Proving the ground-state spin of ions of spin 1/2 and 1 joined by a ligand at 100° as the hopping varies

The cluster has five orbitals and seven electrons, with model parameters in eV:
- ion A: orbital d₁ at ε = −2; U = 4
- ligand L: orbitals x and y at ε = −6; U = 4, J = 1.2
- ion B: orbitals d₁ and d₂ at ε = −4.4; U = 4, J = 0.8
Each atom has Σ εᵢnᵢ + U Σ nᵢ↑nᵢ↓, plus Kanamori's (U − 5J/2)nᵢnⱼ − 2J Sᵢ·Sⱼ + J(c†ᵢ↑c†ᵢ↓cⱼ↓cⱼ↑ + h.c.) for each pair of its orbitals. The hopping −t Σσ (c†ᵢσ cⱼσ + h.c.) has t = 1.15 for A(d₁)–L(x); t = −1.15 for B(d₁)–L(x); t = 0.96 for A(d₁)–L(y) and B(d₁)–L(y).

Let H(λ) be this Hamiltonian with every hopping multiplied by λ. E(S) is the finite model's lowest energy with seven electrons and total spin S. Which spin is lowest at each point of 1 ≤ λ ≤ 2?

Lower bounds are rounded down, intervals where the spin is proved are rounded inwards, and those that contain a crossing outwards. Percentages come from the printed intervals.

Values on a grid prove nothing in between, but each E is a minimum of functions linear in λ, and so is concave. It therefore lies above the chord through any two lower bounds, between their points, and below the straight line ⟨H(λ)⟩ of any one trial state, whose slope is that state's hopping energy per unit λ. The lower bounds below come from verified Cholesky factorizations (the numbers of multiplets are 40 for S = 1/2 and 10 for S = 3/2; 0.06 s in all), and the lines from the lowest state at each point, rounded upwards.

λ | E(1/2) ≥ | line above E(1/2) | E(3/2) ≥ | line above E(3/2)
1 | −22.7415 | −20.3533 − 2.388λ | −22.7774 | −20.3309 − 2.4463λ
1.2 | −23.2336 | −20.2017 − 2.5265λ | −23.2802 | −20.1913 − 2.5739λ
1.4 | −23.7497 | −20.0677 − 2.6299λ | −23.8044 | −20.0764 − 2.6627λ
1.48 | −24.0118 | −18.2132 − 3.9179λ | −24.0185 | −20.0362 − 2.6907λ
1.5 | −24.0903 | −18.1988 − 3.9275λ | −24.0724 | −20.0266 − 2.6971λ
2 | −26.1044 | −17.877 − 4.1136λ | −25.4523 | −19.8342 − 2.8089λ

The lines above E(1/2) from λ = 1.5 and 2 meet at λ ≈ 1.729178, at a height of −24.9901. The rival chord, under E(3/2), is at −24.7049 there and clears both ends too, so S = 1/2 on that whole interval. Between λ = 1.48 and 1.5, the chord under E(1/2) minus the line −20.0362 − 2.6907λ above E(3/2) goes from 0.006636 to −0.01805, which gives S = 3/2 from 1.48 up to 1.48537. Between λ = 2 and 1.5, the chord under E(3/2) minus the line −17.877 − 4.1136λ above E(1/2) goes from 0.6519 to −0.0250, which gives S = 1/2 from 2 down to 1.519. The points were chosen one at a time, each near the middle of a long stretch that was still open. Using every interval's chords and the lines from its two ends, they decide this much:

point added | proved | share of the range left open
1 and 2 | S = 3/2 on (1, 1.03); S = 1/2 on (1.55, 2) | 52%
1.2 | S = 3/2 on (1, 1.24); S = 1/2 on (1.54, 2) | 30%
1.4 | S = 3/2 on (1, 1.44); S = 1/2 on (1.53, 2) | 9.0%
1.5 | S = 3/2 on (1, 1.474); S = 1/2 on (1.486, 2) | 1.2%
1.48 | S = 3/2 on (1, 1.48537); S = 1/2 on (1.48557, 2) | 0.020%

The quartet and the doublet cross somewhere in 1.48537 ≤ λ ≤ 1.48557. At λ = 1.48 their lines' slopes are −2.6907 and −3.9179, so raising λ favours the doublet.